Stability against breakup of K⁺ K⁺ K⁻ μ⁻

Four point charges move in continuous three-dimensional space, with H = Σ pᵢ²/2mᵢ + Σᵢ<ⱼ qᵢqⱼ/rᵢⱼ and ħ = 1. Particles 1 to 4 are K⁺, K⁺, K⁻, μ⁻, with charges +1, +1, −1, −1 and masses 4.672, 4.672, 4.672, 1 in muon masses, so that energies are in muonic hartree. Only Coulomb forces act, and nothing decays. E is the bottom of the spectrum, at zero total momentum, with identical particles symmetric in space. Labels such as 13 name groups of particles. Is there a bound state, and by how much?

All bounds are rounded outwards (lower ones down, upper ones up), with T and the required −V rounded up. Percentages come from the printed numbers and, except the first trial function's, are rounded down.

By the HVZ theorem the continuum starts at the lowest breakup into two fragments. A trial energy proves binding only against lower bounds on those. A fragment with no attraction counts as 0, and a pair with attraction −g/r and ν = 1/mᵢ + 1/mⱼ has −g²/(2ν). Triples are bounded below by a verified local energy (Barta) or by their pairs. Upper bounds come from Gaussians or from their own breakups. Rounded outwards:
13 (K⁺ K⁻), 23: g = 1, ν = 1/4.672 + 1/4.672, energy −1.168
14 (K⁺ μ⁻), 24: g = 1, ν = 1/4.672 + 1, energy [−0.41185, −0.41184]
123 (K⁺ K⁺ K⁻): [−1.23082, −1.22408], at least 4.8% below its pair 13
124 (K⁺ K⁺ μ⁻): [−0.44648, −0.44471], at least 7.9% below its pair 14
134 (K⁺ K⁻ μ⁻), 234: [−1.16959, −1.16800], not shown to be below its pair 13

The breakups, up to symmetry, are:
fragments | their charges | energy
13 + 24 | 0, 0 | [−1.57985, −1.57984]
123 + 4 | +1, −1 | [−1.23082, −1.22408]
134 + 2 | −1, +1 | [−1.16959, −1.16800]
124 + 3 | +1, −1 | [−0.44648, −0.44471]
12 + 34 | +2, −2 | 0
The lowest is 13 + 24.

A first trial function is exp(−Σ aᵢⱼrᵢⱼ²), with a₁₃ = a₂₃ = 0.67, a₁₄ = a₂₄ = 0.085 and the rest zero. Its kinetic energy is (3/2)Σaν ≈ (3/2)(2 × 0.67 × 0.4281 + 2 × 0.085 × 1.214) ≈ 1.170. Each ⟨1/r⟩ is √(8/(πΩ)), where Ω is the pair's resistance in a network of conductances aᵢⱼ: Ω₁₂ = 2.649, Ω₁₃ = Ω₂₃ = 1.409, Ω₁₄ = Ω₂₄ = 6.545, Ω₃₄ = 6.629. The potential energy is 0.9805 − 2 × 1.344 − 2 × 0.6238 + 0.6198 ≈ −2.335. The total, about −1.165, is 26% short of −1.57985.

Sums of such Gaussians, symmetrized and with every aᵢⱼ locally optimized as a random search adds terms, under a growing cap on their widths, give in ball arithmetic the upper bounds U. Margins are relative, and rounded down.
Gaussians | U | margin below −1.57985 | seconds
1 | −1.365 | −13.6% | 0.07
3 | −1.550 | −1.89% | 0.2
8 | −1.611 | 1.97% | 0.6
20 | −1.63549 | 3.52% | 2.3
60 | −1.64027 | 3.82% | 6.0
200 | −1.64064 | 3.84% | 21

U first passes −1.57985 with eight Gaussians. The system is bound, by at least 0.0607. A separate splitting of H into triples gives E ≥ −1.8432, so the binding energy is at most 0.264.

In the last trial state (⟨1/r⟩ is rounded so as to raise the energy, and ⟨r⟩ is uncertified):
pairs | qᵢqⱼ | ⟨1/r⟩ | ⟨r⟩ | ⟨r⟩ of the pair alone
12 | +1 | 0.78152 | 1.69 | –
13, 23 | −1 | 1.6172 | 1.12 | 0.642
14, 24 | −1 | 0.70741 | 2.07 | 1.82
34 | +1 | 0.58648 | 2.28 | –
Its potential energy is thus V ≤ −3.2812, and its kinetic energy is found to be T ≤ 1.6286/m₁ + 1.6286/m₂ + 2.8046/m₃ + 0.34319/m₄. For other masses the same state, best dilated, gives E ≤ −V²/(4T). That proves binding if it's below each breakup whose fragments don't have opposite charges, since a 1/r tail binds any that do. For example:
change | T | E ≤ | those breakups ≥ | verdict
m₁ × 0.8 | 1.7279 | −1.5577 | −1.5625 (14 + 23) | undecided
m₁ × 1.25 | 1.5710 | −1.7132 | −1.7097 (13 + 24) | bound
m₃ × 0.8 | 1.7908 | −1.5029 | −1.4501 (13 + 24) | bound
m₃ × 1.25 | 1.5207 | −1.7699 | −1.7097 (13 + 24) | bound
m₄ × 0.8 | 1.7265 | −1.5589 | −1.5096 (13 + 24) | bound
m₄ × 1.25 | 1.5721 | −1.7120 | −1.6611 (13 + 24) | bound
m₁ and m₂ × 0.8 | 1.8150 | −1.4829 | −1.4327 (13 + 24) | bound
m₁ and m₂ × 1.25 | 1.5013 | −1.7928 | −1.7247 (13 + 24) | bound
At the original masses it's enough that −V ≥ 3.2200 > √(4 × 1.6407 × 1.57985). The repulsions add up to at most 1.368 and can only raise thresholds, so they could all be 4.4% stronger.

Suppose that only one level of the trial state's symmetry lay below ρ = −1.57985, which isn't proved. With the state's variance of 0.0522 and ρ − U ≥ 0.0607, Temple's inequality would give E ≥ −1.640643 − 0.0522/0.0607 ≥ −2.501, no better than −1.8432. A further calculation, which weights the residual by the inverse kinetic energy (Lehmann and Goerisch), would give −1.641427. Without the hypothesis, this shows only that some level lies between that value and ρ.